Ground state of 23 particles with the logarithmic repulsion −ln r on an open cylinder

23 identical classical particles lie on the cylinder ρ = 1, 0 ≤ z ≤ 4 (ρ is the distance from the z axis). Each of the 253 pairs adds v = −ln r, with r the straight-line distance. Enclose the lowest energy E₀ over all configurations.

Bounds, including the cost of any other n, are rounded outwards (lower ones down, upper ones up). Gaps come from the printed bounds.

The tangent in r² at r = 3.23 gives v ≥ −0.67249 − 0.047926r² (rounded outwards). All points lie in a ball of squared radius 5, so Σ_pairs r² ≤ 2645, and E₀ ≥ −297.0. A regular 23-gon at ρ = 1 has the distances 0.272, 0.54, 0.797, 1.039, 1.262, 1.462, 1.634, 1.776, 1.885, 1.958, 1.995. Unrounded, they give v = 1.30, 0.617, 0.227, −0.0384, −0.233, −0.380, −0.491, −0.574, −0.634, −0.672, −0.691, so E₀ ≤ −36.

The best of 600 numerical descents (point group C1), with its particles grouped by place on the meridian, and with distances and energies from the unrounded positions:
particles | ρ | z | azimuths φ (°) | nearest r | Σv within
10 | 1 | 0 | 0 36 72 108 144 180 216 252 288 324 | 0.617 | −11.5129
3 | 1 | 2 | 47 167 287 | 1.732 | −1.6479
10 | 1 | 4 | 18 54 90 126 162 198 234 270 306 342 | 0.617 | −11.5129
Pairs between rows add −26.4413 (1 with 2), −144.3635 (1 with 3), −26.4413 (2 with 3). The total, verified and rounded up, gives E₀ ≤ −221.9198.

Let K(x, x′) = Σ_m K_m(s, s′) cos m(φ − φ′), s being the place on the meridian. If each K_m is a positive semidefinite form in a few functions of s, then Σ_ij K, with i = j included, is a sum of squares. Subtracting it and sharing the one-body terms among the pairs gives E₀ ≥ 253 min [v − 2K(x, x′) + W(x) + W(x′)] with W = −K(x, x)/22. With functions adapted to the trial configuration above, a semidefinite program picks K at sampled positions, and the minimum is then bounded rigorously on small cells that cover all positions. Its dual, the relaxed optimum, is a pair distribution that no configuration need have. The table gives its (uncertified) particle count and mean z in zones cut midway between the rows above. Gaps are relative to 23a|v′(a)| = 23.0, with a = 0.617 the median nearest distance.
functions for m = 0, 1, … | relaxed optimum | lower bound | gap | seconds
5 3 1 | 11.35 at 0.01, 0.27 at 1.98, 11.38 at 3.99 | −238.4 | 72% | 4.7
6 5 3 2 | 9.97 at ≈0, 3.06 at 2, 9.97 at 4 | −226.87 | 22% | 7.9
8 7 6 5 4 1 | 10.23 at ≈0, 2.55 at 2, 10.22 at 4 | −223.16 | 5.4% | 8.9
11 10 9 9 8 6 5 | 10.04 at ≈0, 2.92 at 2, 10.04 at 4 | −222.097 | 0.77% | 12
13 12 11 11 10 9 7 6 3 | 10 at ≈0, 3 at 2, 10 at 4 | −221.9245 | 0.020% | 18

A harmonic costs nothing on a thin ring where its own sum vanishes. On the trial's first row of 10, the unrounded angles give Σ_ij cos m(φ − φ′) = 0, 0, 0.0005, 7×10⁻⁸, 0, 5×10⁻⁸, 0.003, 0 for m = 1 to 8. Most of the best kernel's gap of 0.0047 is lost in passing from sampled positions to whole cells.

The number n of particles with 1 < z < 3 is 3 in the trial and 3 in the best kernel's relaxed optimum. Once n is fixed, pairs with two, one or no particles there can have separate minima. For n = 3 a new kernel gives 3 × (−0.8964946) + 60 × (−0.8750985) + 190 × (−0.8775117) ≥ −221.9227. One more kernel is made for n = 0 to 2 together and one for n = 4 to 23 together (52 s in all), and each n takes the best bound from any kernel, the earlier ones included:
n | E, at least
0 | −221.1287
1 | −221.2512
2 | −221.7838
3 | −221.9227
4 | −221.4690
5 | −220.7427
6 to 23 | −219.9980
Every ground state thus has n = 3, and any other n costs at least 0.13 more. In all, −221.9227 ≤ E₀ ≤ −221.9198, a gap of 0.013% against the tangent's 326%.